He₂³⁺ at a bond length of 8 in a trap, lowest πu state: a lower bound from the local energy, built term by term

An electron moves around two fixed nuclei on the z axis: A, of charge 2, at z = −4, and B, of charge 2, at z = 4. Its distances are a from A, b from B and r from the origin. A harmonic trap of frequency 0.6 is centred on the origin. E is the lowest level with angular momentum 1 about the z axis. In atomic units, without the constant Coulomb energy between A and B,
  H = −∇²/2 + V, with V = −2/a − 2/b + 9r²/50.
A large variational calculation gives E ≈ 0.545902 (computed). The task is to prove a lower bound without a basis set.

Use the prolate spheroidal coordinates λ = (a + b)/8 and μ = (a − b)/8, and let p = λ² − μ², so that λ ≥ 1, −1 ≤ μ ≤ 1 and V = 72(−1 + λ² + μ²)/25 − λ/p. The lowest state is unique and has no nodes beyond those that its symmetry forces, so it is χ times a function of λ and μ that is even in μ, where χ = x + iy. As ∇²χ = 0, ∇²(χf) = χΔf, where Δf = ∇²f + 2∇χ·∇f/χ. Then
  |∇λ|² = (λ² − 1)/(16p), |∇μ|² = (1 − μ²)/(16p), ∇λ·∇μ = 0, Δλ = λ/(4p), Δμ = −μ/(4p).

The local energy of φ = χ exp(−S) is
  W = Hφ/φ = V + ΔS/2 − |∇S|²/2.
For any state ψ of this form, integration by parts gives ⟨ψ|H − W|ψ⟩ = ∫|∇ψ − ψ∇φ/φ|²/2 ≥ 0, so E ≥ inf W (Barta's inequality). Here S must be finite inside the region. It may have cusps, but no kink across a surface, which would add a delta function to W. W is concave in the coefficients of S, so optimizing them is a convex problem with one constraint for each configuration, and only a few constraints are active. Adding a multiple of f to S changes W at the rate Δf/2 − ∇S·∇f. It can raise the best bound by at most its coefficient times the sum of these rates, weighted by the active constraints' Lagrange multipliers. Limits are for ε → 0⁺. Where W diverges, the constraint is that its leading coefficient is not negative, and the rates are those of that coefficient. The rates use the printed coefficients. Multipliers and optimized values are only computed. The multipliers add up to 1, apart from those where W diverges, and negligible ones are left out. “Proved” means that W ≥ the bound, with its denominators cleared, was verified rigorously for all configurations by Bernstein subdivision. Proved bounds are rounded down, and the gaps and their percentages come from the bounds and E as printed.

Start with S = αλ, for which
  W = −α²(λ² − 1)/(32p) + 72(−1 + λ² + μ²)/25 + (α − 8)λ/(8p).
With α = 11, E ≥ 0.28 is proved, which leaves a gap of 0.27 to the computed E.
At the optimum, the active constraint is:
  (1) λ = 1.094, μ = 0 (in the midplane): multiplier 1
Constraint (1) lies on μ = 0, where
  W = −α²(λ² − 1)/(32λ²) + (α − 8)/(8λ) + 72(λ² − 1)/25.

Each new term comes from a scan of simple ones, with constants sized from the variational wave function. Every candidate in turn is added, with all the coefficients roughly optimized, and one is picked by how much of the gap it closes, with a penalty for a long Δf. The other candidates shown are sampled afterwards, favouring those that gain, but leaving out any that beat it or nearly tie. Pairs of the candidates shown are tried too, though some may be skipped. A pair is kept only if it looks clearly better than those tried that include the term picked and have no tiny coefficient. The search also tries dropping a term that it added earlier, or changing any constant in it. These tries are reported only when they are adopted.

Round 1. About 40 candidates are tried for a term βf, including these:
  f = ln(0.2 + λ²μ²), Δf = −5(5λ²μ² − 1)/(8(1 + 5λ²μ²)²).
  f = ln(0.2 + μ²), Δf = (2(1 − 5μ²)/(0.2 + μ²) + 4(μ⁴ − μ²)/(0.2 + μ²)²)/(16p).
  f = ln(λ² + μ²), Δf = (2 + 3λ² + 3μ²)/(8(λ² + μ²)²).
  f = λ², Δf = (5λ² − 1)/(8p).
  f = μ⁴/λ, Δf = (6μ²/λ − μ⁴/λ³ − 15μ⁴/λ)/(8p).
  f = 1/(4 + μ) + 1/(4 − μ), Δf = (4μ/(4 + μ)² + 2(1 − μ²)/(4 + μ)³ − 4μ/(4 − μ)² + 2(1 − μ²)/(4 − μ)³)/(16p).
With all the coefficients optimized again:
  f | rate at (1) | best β | bound
  ln(0.2 + λ²μ²) | 0.31 | 0.58 | 0.426
  ln(0.2 + μ²) | 0.26 | 0.72 | 0.434
  ln(λ² + μ²) | 0.037 | 1.7 | 0.346
  λ² | 0.013 | 4.5 | 0.333
  μ⁴/λ | 0 | no gain (meaning under about 1% of what is left to gain)
  1/(4 + μ) + 1/(4 − μ) | 0.0016 | 31 | 0.339
Keep ln(0.2 + μ²), so that S = αλ + β ln(0.2 + μ²).
With β = 0.7 and α = 11, E ≥ 0.433 is proved, which leaves a gap of 0.11.
At the optimum, the active constraint is:
  (1) λ = 1.095, μ = 0.2 (3.6 from B): multiplier 1

Round 2. About 35 candidates are tried for a term γf, including these:
  f = ln(4 − μ²), Δf = (2(5μ² − 1)/(4 − μ²) + 4(μ⁴ − μ²)/(4 − μ²)²)/(16p).
  f = ln(λ² + μ²).
  f = λ².
  f = 1/(4 + μ) + 1/(4 − μ).
  f = ln(0.05 + μ²), Δf = (2(1 − 5μ²)/(0.05 + μ²) + 4(μ⁴ − μ²)/(0.05 + μ²)²)/(16p).
With all the coefficients optimized again:
  f | rate at (1) | best γ | bound
  ln(4 − μ²) | −0.0051 | −1.5 | 0.441
  ln(λ² + μ²) | 0.0046 | 0.99 | 0.437
  λ² | 0.011 | 4.6 | 0.483
  1/(4 + μ) + 1/(4 − μ) | 0.00061 | 15 | 0.442
  ln(0.05 + μ²) | −0.30 | −0.12 | 0.460
Keep λ², so that S = αλ + β ln(0.2 + μ²) + γλ².
With γ = 4.6, β = 0.7 and α = 1.25, E ≥ 0.482 is proved, which leaves a gap of 0.064.
At the optimum, the active constraints are:
  (1) λ = 1.134, μ = 0.2 (3.7 from B): multiplier 0.71
  (2) λ = 1, μ = 0.2 (between A and B, 3.2 from B): multiplier 0.29
Constraint (2) lies on λ = 1, where
  W = 72μ²/25 + (α + 2γ − 8)/(8(1 − μ²)) − βμ²/(4(1 − μ²)(0.2 + μ²)) + β/(16(0.2 + μ²)) − (β² + β)μ²/(8(0.2 + μ²)²).

Round 3. Try other constants in the term ln(0.2 + μ²), written as ln(k + μ²):
  k = 0.03: 0.392
  k = 0.1: 0.449
  k = 0.5: 0.514
  k = 1: 0.464
Keep k = 0.5, so that S = αλ + β ln(0.5 + μ²) + γλ².
With γ = 4.6, β = 1.79 and α = 1.2, E ≥ 0.513 is proved, which leaves a gap of 0.033.
At the optimum, the active constraints are:
  (1) λ = 1.134, μ = 0.18 (3.8 from B): multiplier 0.83
  (2) λ = 1, μ = 0.18 (between A and B, 3.3 from B): multiplier 0.17
  (3) λ = 1 + ε, μ = 1 (at B): εW → α/16 − β/12 + γ/8 − 1/2, multiplier 0.35

Round 4. About 30 candidates are tried for a term δf, including these:
  f = ln(1.3 + μ) + ln(1.3 − μ), Δf = (−4μ/(1.3 + μ) − (1 − μ²)/(1.3 + μ)² + 4μ/(1.3 − μ) − (1 − μ²)/(1.3 − μ)²)/(16p).
  f = 1/(1 + λ + μ) + 1/(1 + λ − μ), Δf = (4(μ − λ)/(1 + λ + μ)² + 2(λ² − μ²)/(1 + λ + μ)³ − 4(λ + μ)/(1 + λ − μ)² + 2(λ² − μ²)/(1 + λ − μ)³)/(16p).
  f = μ², Δf = (1 − 5μ²)/(8p).
  f = ln(0.02 + μ²), Δf = (2(1 − 5μ²)/(0.02 + μ²) + 4(μ⁴ − μ²)/(0.02 + μ²)²)/(16p).
  f = ln(λ² + μ²).
  f = ln(0.02 + λ²μ²), Δf = (2(λ² − μ²)/(0.02 + λ²μ²) + 4(λ²μ⁴ − λ⁴μ²)/(0.02 + λ²μ²)²)/(16p).
  f = μ⁶, Δf = 3(5μ⁴ − 9μ⁶)/(8p).
With all the coefficients optimized again:
  f | rates at (1), (2), (3) | weighted sum | best δ | bound
  ln(1.3 + μ) + ln(1.3 − μ) | −0.014, −0.018, 0.18 | 0.048 | 0.049 | 0.5155
  1/(1 + λ + μ) + 1/(1 + λ − μ) | 0.031, −0.059, −0.13 | −0.030 | no gain
  μ² | 0.021, 0.027, −0.13 | −0.023 | −0.072 | 0.5151
  ln(0.02 + μ²) | −0.74, −0.96, −0.12 | −0.82 | −0.0027 | 0.5164
  ln(λ² + μ²) | −0.087, 0.27, 0 | −0.026 | no gain
  ln(0.02 + λ²μ²) | −0.99, −0.80, 0 | −0.96 | −0.0019 | 0.5160
  μ⁶ | 0.00067, 0.00087, −0.38 | −0.13 | −0.023 | 0.5158
Some of their pairs, including the one that looked best, as δf + ηg:
  f | g | best δ, η | bound
  μ² | μ⁶ | 3.6, −0.86 | 0.5452
  ln(1.3 + μ) + ln(1.3 − μ) | ln(0.02 + μ²) | 0.14, −0.011 | 0.5227
  μ² | ln(0.02 + λ²μ²) | −0.18, −0.0059 | 0.5196
  ln(1.3 + μ) + ln(1.3 − μ) | ln(λ² + μ²) | 0.12, 0.14 | 0.5156
Keep μ² and μ⁶, so that S = αλ + β ln(0.5 + μ²) + γλ² + δμ² + ημ⁶.
With η = −0.86, δ = 3.62, γ = 4.64, β = 0.1984 and α = 1.0731, E ≥ 0.54518 is proved, which leaves a gap of 0.00072.
At the optimum, the active constraints are:
  (1) λ = 1.135, μ = 0 (in the midplane): multiplier 0.64
  (2) λ = 1, μ = 0.35 (between A and B, 2.6 from B): multiplier 0.27
  (3) λ = 1.136, μ = 0.35 (3.1 from B): multiplier 0.09
  (4) λ = 1 + ε, μ = 1 (at B): εW → α/16 − β/12 + γ/8 − δ/8 − 3η/8 − 1/2, multiplier 0.0063

Round 5. Try other constants in the term ln(0.5 + μ²), written as ln(k + μ²):
  k = 0.1: 0.54503
  k = 0.2: 0.54537
Keep k = 0.2, so that S = αλ + β ln(0.2 + μ²) + γλ² + δμ² + ημ⁶.
With η = −0.9, δ = 3.84, γ = 4.64, β = 0.0367 and α = 1.073, E ≥ 0.54534 is proved, which leaves a gap of 0.00056.

So far, S = 1.073λ + 0.0367 ln(0.2 + μ²) + 4.64λ² + 3.84μ² − 0.9μ⁶
gives E ≥ 0.54534. The gap is 0.21% of the first one. Optimized, all the terms give 0.54537, and leaving out one that was added earlier would give:
  without ln(0.2 + μ²): 0.5423
  without λ²: 0.495
  without μ²: 0.483

The search went further. Those steps are left out, as each gained little or was not proved, but they did lead to a better bound. The best one proved is E ≥ 0.54543, which leaves a gap of 0.00047, and comes from
  S = 1.0728λ + 0.0435 ln(0.2 + μ²) + 4.64λ² + 3.822μ² − 0.894μ⁶ − 0.0009 ln(0.05 + μ²).